A trapped particle with a non-parabolic dispersion

(a) A particle in three dimensions has the energy K + 4r², with ħ = 1 and K = p² − 64/(1 + p²) − 8/(1 + p²)², where p is the size of its momentum. Enclose its lowest level, written 4E₀.
(b) As in (a), with K = p² − 64/(1 + p²) − 24/(1 + p²)².

Bounds are rounded outwards (lower ones down, upper ones up). Gaps and percentages come from the rounded numbers as printed.

(a) In momentum space the trap acts as the kinetic energy and K as the potential. Renaming p as r and dividing by 4 gives H = −∇² + V. Here V = r²/4 − 16/(1 + r²) − 2/(1 + r²)². The ground state has no node, so work among radial states. Here ∇²ψ = ψ″ + 2ψ′/r, with weight r². Put y = 1/(1 + r²) ∈ (0, 1], so that y′ = −2ry², r² = 1/y − 1 and V = 1/(4y) − 1/4 − 16y − 2y².

For real W(r), integrating ‖ψ′ + Wψ‖² by parts gives H = A†A + U, with A = d/dr + W and U = V + div W − W², where div W = W′ + 2W/r. As A†A ≥ 0, E₀ ≥ inf U, and a number lies under U if the difference can be written with no negative term.

With W = ary, U = 1/(4y) − 1/4 + (−a² + a − 16)y + (a² + 2a − 2)y², and inf U is largest near a = 3.76. For W = 4ry,
  div W = 4y + 8y² and W² = 16y − 16y²
  U = 1/(4y) − 1/4 − 28y + 22y²
  y(U + 351/40) = 1/4 + 341y/40 − 28y² + 22y³ = (y − 13/20)²(71/120 + 22y) + (1/120)(y − 1/20)² ≥ 0
so E₀ ≥ −351/40 = −8.775.

With W = r(ay + by²), U = 1/(4y) − 1/4 + (−a² + a − 16)y + (a² − 2ab + 2a − b − 2)y² + (2ab − b² + 4b)y³ + b²y⁴, and inf U is largest near a = 5.37 and b = −2.10. For W = r(53y/10 − 2y²),
  div W = 53y/10 + 63y²/5 − 8y³ and W² = 2809y/100 − 4929y²/100 + 126y³/5 − 4y⁴
  U = 1/(4y) − 1/4 − 3879y/100 + 5989y²/100 − 166y³/5 + 4y⁴
  y(U + 41/5) = 1/4 + 159y/20 − 3879y²/100 + 5989y³/100 − 166y⁴/5 + 4y⁵ = (y − 3/5)²[(1 − y)[y(122/5 − 4y) + 3/100] + 63/125] + (18/125)(y − 19/30)² ≥ 0
so E₀ ≥ −41/5 = −8.2.

With W = r(a + by + ky²), U = (1/4 − a²)/y + a² − 2ab + 3a − 1/4 + (2ab − 2ak − b² + b − 16)y + (2ak + b² − 2bk + 2b − k − 2)y² + (2bk − k² + 4k)y³ + k²y⁴, and inf U is largest near a = 0.500, b = 4.21 and k = −1.39. For W = r(1/2 + 25y/6 − 4y²/3),
  div W = 3/2 + 25y/6 + 29y²/3 − 16y³/3 and W² = 1/(4y) + 47/12 + 427y/36 − 977y²/36 + 116y³/9 − 16y⁴/9
  U = −8/3 − 853y/36 + 1253y²/36 − 164y³/9 + 16y⁴/9
  U + 121/15 = (y − 3/5)²[(1 − y)(644/45 − 16y/9) + 67/225] + (1/4)(y − 3/4)² + 7/40000 + 29y/9000 ≥ 0
so E₀ ≥ −121/15 > −8.067.

Upper bound. The mean energy of any trial state is at least E₀. The state ψ = y^a has ⟨yⁿ⁺¹⟩/⟨yⁿ⟩ = (4a + 2n − 3)/(2(2a + n)), and kinetic energy 3a(4a − 3)/(2(2a + 1)). So ⟨H⟩ = 3a(4a − 3)/(2(2a + 1)) + (2a − 1)/(2(4a − 5)) − 1/4 − 4(4a − 3)/a − (4a − 1)(4a − 3)/(4a(2a + 1)), which has a minimum near a = 2.31, and a = 5/2 gives E₀ ≤ 35/8 + 2/5 − 1/4 − 56/5 − 21/20 = −309/40 = −7.725.

A more flexible state does better. Take ψ = (1 − 2y/3)φ with φ = y³, so that ψ′/φ = r(16y²/3 − 6y). Averaging over the normalized φ², ⟨yⁿ⁺¹⟩/⟨yⁿ⟩ = (2n + 9)/(2(n + 6)), so ⟨1/y⟩ = 10/7, ⟨y⟩ = 3/4, ⟨y²⟩ = 33/56, ⟨y³⟩ = 429/896 and ⟨y⁴⟩ = 715/1792. Then
  norm = ⟨1 − 4y/3 + 4y²/9⟩ = 1 − 1 + 11/42 = 11/42
  kinetic = ⟨36y − 100y² + 832y³/9 − 256y⁴/9⟩ = 27 − 825/14 + 1859/42 − 715/63 = 62/63
  potential = ⟨1/(4y) − 7/12 − 140y/9 + 173y²/9 − 40y³/9 − 8y⁴/9⟩ = 5/14 − 7/12 − 35/3 + 1903/168 − 715/336 − 715/2016 = −6145/2016
and E₀ ≤ (62/63 − 6145/2016)/(11/42) = −1387/176 < −7.880.

So −8.067 ≤ E₀ ≤ −7.880, a gap of 1.9% of the zero-point energy (10.1). Numerically (uncertified) E₀ ≈ −7.9080. On the same scale the lower bounds −8.775, −8.200 and −8.067 miss it by 8.6%, 2.9% and 1.6%, and the upper bounds −7.725 and −7.880 by 1.8% and 0.28%.

(b) Here V = r²/4 − 16/(1 + r²) − 6/(1 + r²)². Put y = 1/(1 + r²) ∈ (0, 1], so that y′ = −2ry², r² = 1/y − 1 and V = 1/(4y) − 1/4 − 16y − 6y².

With W = ary, U = 1/(4y) − 1/4 + (−a² + a − 16)y + (a² + 2a − 6)y², and inf U is largest near a = 4.34. For W = 4ry,
  div W = 4y + 8y² and W² = 16y − 16y²
  U = 1/(4y) − 1/4 − 28y + 18y²
  y(U + 109/10) = 1/4 + 213y/20 − 28y² + 18y³ = 18y(y − 7/9)² + (1/4 − 43y/180) ≥ 0
so E₀ ≥ −109/10 = −10.9.

With W = r(ay + by²), U = 1/(4y) − 1/4 + (−a² + a − 16)y + (a² − 2ab + 2a − b − 6)y² + (2ab − b² + 4b)y³ + b²y⁴, and inf U is largest near a = 6.02 and b = −2.07. For W = r(6y − 51y²/25),
  div W = 6y + 351y²/25 − 204y³/25 and W² = 36y − 1512y²/25 + 17901y³/625 − 2601y⁴/625
  U = 1/(4y) − 1/4 − 46y + 1713y²/25 − 23001y³/625 + 2601y⁴/625
  y(U + 51/5) = 1/4 + 199y/20 − 46y² + 1713y³/25 − 23001y⁴/625 + 2601y⁵/625 = (y − 5/8)²[(1 − y)[y(13719/500 − 2601y/625) + 69/1600] + 1741/3200] + (169/8192 − 351y/20480) ≥ 0
so E₀ ≥ −51/5 = −10.2.

With W = r(a + by + ky²), U = (1/4 − a²)/y + a² − 2ab + 3a − 1/4 + (2ab − 2ak − b² + b − 16)y + (2ak + b² − 2bk + 2b − k − 6)y² + (2bk − k² + 4k)y³ + k²y⁴, and inf U is largest near a = 0.500, b = 4.88 and k = −1.40. For W = r(1/2 + 49y/10 − 7y²/5),
  div W = 3/2 + 49y/10 + 56y²/5 − 28y³/5 and W² = 1/(4y) + 93/20 + 1771y/100 − 3633y²/100 + 392y³/25 − 49y⁴/25
  U = −17/5 − 2881y/100 + 4153y²/100 − 532y³/25 + 49y⁴/25
  U + 2017/200 = (y − 5/8)²[(1 − y)(1687/100 − 49y/25) + 87/1600] + (121/400)(y − 87/176)² ≥ 0
so E₀ ≥ −2017/200 = −10.085.

Upper bound. The state ψ = y^a has ⟨yⁿ⁺¹⟩/⟨yⁿ⟩ = (4a + 2n − 3)/(2(2a + n)), and kinetic energy 3a(4a − 3)/(2(2a + 1)). So ⟨H⟩ = 3a(4a − 3)/(2(2a + 1)) + (2a − 1)/(2(4a − 5)) − 1/4 − 4(4a − 3)/a − 3(4a − 1)(4a − 3)/(4a(2a + 1)), which has a minimum near a = 2.56, and a = 5/2 gives E₀ ≤ 35/8 + 2/5 − 1/4 − 56/5 − 63/20 = −393/40 = −9.825.

A more flexible state does better. Take ψ = (1 − 2y/3)φ with φ = y^(13/4), so that ψ′/φ = r(17y²/3 − 13y/2). Averaging over the normalized φ², ⟨yⁿ⁺¹⟩/⟨yⁿ⟩ = 2(n + 5)/(2n + 13), so ⟨1/y⟩ = 11/8, ⟨y⟩ = 10/13, ⟨y²⟩ = 8/13, ⟨y³⟩ = 112/221 and ⟨y⁴⟩ = 1792/4199. Then
  norm = ⟨1 − 4y/3 + 4y²/9⟩ = 1 − 40/39 + 32/117 = 29/117
  kinetic = ⟨169y/4 − 1391y²/12 + 952y³/9 − 289y⁴/9⟩ = 65/2 − 214/3 + 6272/117 − 30464/2223 = 1585/1482
  potential = ⟨1/(4y) − 7/12 − 140y/9 + 137y²/9 + 8y³/9 − 8y⁴/3⟩ = 11/32 − 7/12 − 1400/117 + 1096/117 + 896/1989 − 14336/12597 = −36439/10336
and E₀ ≤ (1585/1482 − 36439/10336)/(29/117) < −9.908.

So −10.085 ≤ E₀ ≤ −9.908, a gap of 1.5% of the zero-point energy (12.1). Numerically (uncertified) E₀ ≈ −9.9310. On the same scale the lower bounds −10.900, −10.200 and −10.085 miss it by 8.0%, 2.2% and 1.3%, and the upper bounds −9.825 and −9.908 by 0.88% and 0.19%.